Three charges in a plane: a moment bootstrap for the energy, and which identities to add

Particles 1, 2 and 3 move in the xy plane with masses 1, 1 and 0.2 and charges −1, −1 and 4, and their centre of mass is at rest. The distances of 1 and 2 from 3 are a and b, and from each other u. Throughout, ∇² stands for Σ∇ᵢ²/mᵢ and ∇f·∇g for Σ∇ᵢf·∇ᵢg/mᵢ, summed over the moving particles. E is the ground-state energy. In units with ħ = 1, in which the Coulomb energy of unit charges at unit distance is 1,
  H = −∇²/2 + V, with V = −4/a − 4/b + 1/u.
A large variational calculation gives E ≈ −10.5217 (computed), and the continuum starts at −16/3. The task is to prove a lower bound without a basis set.

Use Hylleraas's coordinates s = a + b, t = a − b and u. Let p = ab, and let c = (a² + b² − u²)/(2ab) be the cosine of the angle at 3. So V = 1/u − 4s/p, and the configurations are |t| ≤ u ≤ s. The lowest state is unique and has no nodes, so it is a function of s, t and u that is even in t. With Δ = ∇²,
  |∇s|² = 12 + 10c, |∇t|² = 12 − 10c, |∇u|² = 2, ∇s·∇t = 0, ∇s·∇u = s(1 − c)/u, ∇t·∇u = t(1 + c)/u, Δs = 6s/p, Δt = −6t/p, Δu = 2/u.

Let ψ be the lowest state, ⟨X⟩ the mean of X with weight |ψ|², and g = ∇ ln ψ. For any function f, ⟨f(H − E)⟩ = 0, which after integrating by parts reads
  ⟨f|g|²/2 + f(V − E) − Δf/4⟩ = 0.
For any vector field Y, integrating by parts gives
  ⟨Y·g + div Y/2⟩ = 0,
where div(h∇v) = ∇h·∇v + hΔv. Here Y and ∇f must stay bounded near the charges, have no jumps, and grow at most like a power, so that no boundary term is left. The bootstrap keeps a few of these identities, forgets that they come from a wave function, and allows any probability distribution of the configuration and of g that satisfies them. The bound is the lowest energy of any allowed distribution. An identity that this distribution already satisfies can't improve it alone. One that it violates may not either, if other distributions tie with it. To prove a bound, add the identities with multipliers, so that f and Y become sums, and κ multiplies the virial theorem, ⟨|g|²/2 − V′/2⟩ = 0, where V′ is the derivative of V with respect to a dilation, which multiplies each term by its degree in length. Completing the square in g gives
  ⟨f(V − E) − κV′/2 − Δf/4 + div Y/2 − |Y|²/(2(f + κ))⟩ ≤ 0, provided that f ≥ 0 and f + κ ≥ 0.
So if the function in these brackets is nowhere negative with E₀ in place of E, then (E − E₀)⟨f⟩ ≥ 0, and E ≥ E₀. “Proved” means that this was verified rigorously for all configurations by Bernstein subdivision. Proved bounds are rounded down, and the gaps and their percentages come from the bounds and E as printed. Limits are for ε → 0⁺, and a vanishing probability can still add to a mean that is large there. The distributions are rounded, so they meet even the kept identities only to within about 3% of their terms.

Each round scans a list of 25 simple identities for single additions, taking each f with its matching Y. It also looks for groups, by adding all the identities up to some degree and, if they gain, dropping the least useful in turn. It sets aside additions that gain too little, are numerically doubtful, or would bring more than 8 new identities or 20 in all. Of the rest it keeps the one with the largest estimate of ln(old gap/new gap)/(n + 1), even if another has a better bound. Here n is the number of identities added, and the gap is to the computed E. Any other additions shown are picked afterwards, and only if their bounds are worse and don't nearly tie. The tests on the distributions also come afterwards, and play no part in the choice.

Start with (1) and (2):
  (1) f = 1: ⟨|g|²⟩/2 + ⟨1/u⟩ − 4⟨s/p⟩ − E = 0.
  (2) Y = ∇s: ⟨∇s·g⟩ + 3⟨s/p⟩ = 0.
With f = 1 and Y = 1.334∇s, E ≥ −19.6 is proved, which leaves a gap of 9.1 to the computed E.
The allowed distribution with the lowest energy is about this one (computed), which no wave function has:
  probability 1 at s = 2/ε, t = 1/ε, u = 1/ε (both far away, in line on the same side of 3), with g = −1.33∇s
  probability 4.9ε at s = 1 + ε, t = 1, u = 1 (particle 2 at 3, in line on the same side of 3), with g = −1.33∇s

Round 1. Some of the candidate identities, tested on this distribution with E = −19.6:
  (3) f = u: ⟨u|g|²⟩/2 − ⟨1/u⟩/2 + 1 − 4⟨su/p⟩ − E⟨u⟩ = 0.
    Here the left side tends to +∞.
  (4) Y = u∇s: ⟨u∇s·g⟩ + ⟨s(1 − c)/u⟩/2 + 3⟨su/p⟩ = 0.
    Here the left side tends to −∞.
  (5) Y = t∇t: ⟨t∇t·g⟩ + 6 − 3⟨t²/p⟩ − 5⟨c⟩ = 0.
    Here the left side is 0 + 6.0 − 33.4 − 5.0 ≈ −32.4.
  (6) Y = ∇u: ⟨∇u·g⟩ + ⟨1/u⟩ = 0.
    Here the left side is 0 + 0 ≈ 0.00.
  (7) The virial theorem, from ⟨[H, G]⟩ = 0 for the generator G of dilations: ⟨|g|²⟩/2 + ⟨1/u⟩/2 − 2⟨s/p⟩ = 0.
    Here the left side is 19.5 + 0 − 19.6 ≈ −0.1.
  (8) Y = u∇u: ⟨u∇u·g⟩ + 2 = 0.
    Here the left side is 0 + 2.00 ≈ 2.00.
Adding identities to those kept so far would give (computed):
  (6): no gain (meaning under about 1% of what is left to gain)
  (7): no gain
  (3), (4), (5) and (8): E ≥ −11.8
Keep (3), (4), (5) and (8). Leaving one of them out would give, for example (computed):
  (3), (4) and (5) alone: E ≥ −15.2
With f = 1 + 1.65u and Y = (1.38 + 1.3u)∇s − 0.9t∇t + 3.49u∇u, E ≥ −11.79 is proved, which leaves a gap of 1.3.
The allowed distribution with the lowest energy is about this one (computed), which no wave function has:
  probability 0.88 at s = 0.57, t = 0.04, u = 0.26 (54° apart as seen from 3), with g = −1.2∇s + 0.025∇t − 0.635∇u
  probability 0.12 at s = 0.48, t = 0.19, u = 0.24 (39° apart as seen from 3), with g = −1.21∇s + 0.12∇t − 0.6∇u
  probability 0.6ε² at s = 1/ε + ε, t = 1/ε, u = 1/ε (particle 2 at 3, particle 1 far away, in line on the same side of 3), with g = −0.788∇s + 0.55∇t − 2.12∇u
  probability 0.5ε at s = 1.4/ε, t = 0, u = 0.4/ε (both far away, 33° apart as seen from 3), with g = −0.788∇s − 2.12∇u
  probability 0.085ε² at s = 1/ε² + 1/ε, t = 1/ε², u = 1/ε² + 1/ε (both far away, in line on opposite sides of 3), with g = −0.788∇s + 0.55∇t − 2.12∇u

Round 2. Some of the candidate identities, tested on this distribution with E = −11.79:
  (7) as above.
    Here the left side is 14.1 + 1.9 − 14.8 ≈ 1.2.
  (9) f = s: ⟨s|g|²⟩/2 + ⟨s/u⟩ − 3⟨s/p⟩/2 − 4⟨s²/p⟩ − E⟨s⟩ = 0.
    Here the left side is 17.1 + 2.2 − 11.1 − 21.2 + 15.8 ≈ 2.8.
  (10) Y = s∇s: ⟨s∇s·g⟩ + 6 + 3⟨s²/p⟩ + 5⟨c⟩ = 0.
    Here the left side is −25.0 + 6.0 + 15.9 + 3.1 ≈ 0.0.
  (11) Y = s∇u: ⟨s∇u·g⟩ + ⟨s(3 − c)/u⟩/2 = 0.
    Here the left side is −5.04 + 2.59 ≈ −2.45.
  (6) as above.
    Here the left side is −2.25 + 3.88 ≈ 1.63.
Adding identities to those kept so far would give (computed):
  (7): E ≥ −11.69
  (6): E ≥ −11.67
  (7), (9), (10) and (11): E ≥ −11.28
Keep (7), (9), (10) and (11). Leaving one of them out would give, for example (computed):
  (9), (10) and (11) alone: E ≥ −11.50
  (7), (9) and (10) alone: E ≥ −11.36
With f = 1 + 0.51s + 2.354u, Y = (2.1 + 0.5s + 2.02u)∇s − 1.3t∇t + (6.47u − 0.4s)∇u and κ = 0.7, E ≥ −11.33 is proved, which leaves a gap of 0.81.

Round 3. Some of the candidate identities:
  (12) Y = u²∇s: ⟨u²∇s·g⟩ + ⟨s(1 − c)⟩ + 3⟨su²/p⟩ = 0.
  (13) f = t²: ⟨t²|g|²⟩/2 + ⟨5c − 6⟩ + ⟨t²/u⟩ + 3⟨t²/p⟩ − 4⟨st²/p⟩ − E⟨t²⟩ = 0.
  (14) Y = st∇t: ⟨st∇t·g⟩ + ⟨s(6 − 5c)⟩ − 3⟨st²/p⟩ = 0.
  (15) f = s²: ⟨s²|g|²⟩/2 − 6 + ⟨s²/u⟩ − 3⟨s²/p⟩ − 5⟨c⟩ − 4⟨s³/p⟩ − E⟨s²⟩ = 0.
  (16) Y = t²∇s: ⟨t²∇s·g⟩ + 3⟨st²/p⟩ = 0.
Adding identities to those kept so far would give (computed):
  (6): no gain
  (6), (12), (13), (14), (15) and (16): E ≥ −10.71
  (13) and (16): no gain
Keep (6), (12), (13), (14), (15) and (16). Leaving one of them out would give, for example (computed):
  (6), (12), (13), (14) and (15) alone: E ≥ −10.76
With f = 1 + 1.18s + 1.695u + 0.03s² + 0.24t², Y = (2.694 + 1.4s + 1.05u + 0.3t² − 0.04u²)∇s + (−1.12t − 0.12st)∇t + (−0.7 − 0.5s + 7.74u)∇u and κ = 1.1, E ≥ −10.72 is proved, which leaves a gap of 0.20.

Round 4. Some of the candidate identities:
  (17) Y = u²∇u: ⟨u²∇u·g⟩ + 3⟨u⟩ = 0.
  (18) Y = su∇s: ⟨su∇s·g⟩ + ⟨s²(1 − c)/u⟩/2 + ⟨u(6 + 5c)⟩ + 3⟨s²u/p⟩ = 0.
Adding identities to those kept so far would give (computed):
  (17): no gain
  (18): E ≥ −10.672
Keep (18). With f = 1 + 1.34s + 2.14u + 0.054s² + 0.3t², Y = (3.0221 + 1.5s + 1.67u + 0.2su + 0.4t² − 0.304u²)∇s + (−1.21t − 0.18st)∇t + (−0.66 − 1.14s + 9.8u)∇u and κ = 1.5, E ≥ −10.678 is proved, which leaves a gap of 0.16.
The allowed distribution with the lowest energy is about this one (computed), which no wave function has:
  probability 0.516 at s = 1.33, t = 0.62, u = 1.03 (89° apart as seen from 3), with g = −1.02∇s + 0.13∇t − 1.18∇u
  probability 0.3 at s = 1.87, t = 0.42, u = 0.42 (in line on the same side of 3), with g = −1.09∇s + 0.11∇t − 0.22∇u
  probability 0.11 at s = 0.38, t = 0.21, u = 0.26 (58° apart as seen from 3), with g = −1.13∇s + 0.075∇t − 0.406∇u
  probability 0.074 at s = 0.28, t = 0, u = 0.2 (91° apart as seen from 3), with g = −1.14∇s − 0.3∇u
  probability 0.24ε at s = 1.32 + ε, t = 1.32, u = 1.32 (particle 2 at 3, in line on the same side of 3), with g = −∇s + 0.25∇t − 1.4∇u
  probability 0.23ε² at s = ε + ε², t = 0, u = ε² (both at 3, in the same direction from 3), with g = −1.21∇s + 0.26∇u
  probability 0.059ε² at s = 2/ε, t = 1/ε, u = 1/ε (both far away, in line on the same side of 3), with g = −0.961∇s + 0.698∇t

Round 5. Some of the candidate identities, tested on this distribution with E = −10.678:
  (19) f = su: ⟨su|g|²⟩/2 + ⟨s(c − 2)/u⟩/2 + ⟨s⟩ − 3⟨su/p⟩/2 − 4⟨s²u/p⟩ − E⟨su⟩ = 0.
    Here the left side is 11.1 − 1.5 + 1.3 − 5.4 − 17.2 + 11.5 ≈ −0.2.
  (20) Y = su∇u: ⟨su∇u·g⟩ + ⟨s(5 − c)⟩/2 = 0.
    Here the left side is −2.43 + 2.98 ≈ 0.55.
  (17) as above.
    Here the left side is −1.90 + 2.10 ≈ 0.20.
  (21) f = u²: ⟨u²|g|²⟩/2 − 2 + ⟨u⟩ − 4⟨su²/p⟩ − E⟨u²⟩ = 0.
    Here the left side is 6.5 − 2.0 + 0.7 − 12.9 + 7.2 ≈ −0.5.
  (22) Y = t²∇u: ⟨t²∇u·g⟩ + ⟨t²(2 + c)/u⟩ = 0.
    Here the left side is −0.644 + 0.815 ≈ 0.171.
Adding identities to those kept so far would give (computed):
  (19) and (20): E ≥ −10.633
  (17): E ≥ −10.667
  (21): E ≥ −10.670
  (19): no gain
  (22): E ≥ −10.660
  (20): E ≥ −10.658
Keep (19) and (20). With f = 1 + 1.508s + 2.164u + 0.042s² + 0.7su + 0.42t², Y = (3.4431 + 1.8s + 1.96u + 0.8su + 0.7t² − 0.5u²)∇s + (−1.065t − 0.57st)∇t + (−0.9 − 1.06s + 9.69u + 1.6su)∇u and κ = 2, E ≥ −10.637 is proved, which leaves a gap of 0.12.
One more round was tried, but did not end in a better proved bound.

With 19 identities, the gap is 1.3% of the first one, and 2.2% of the binding energy.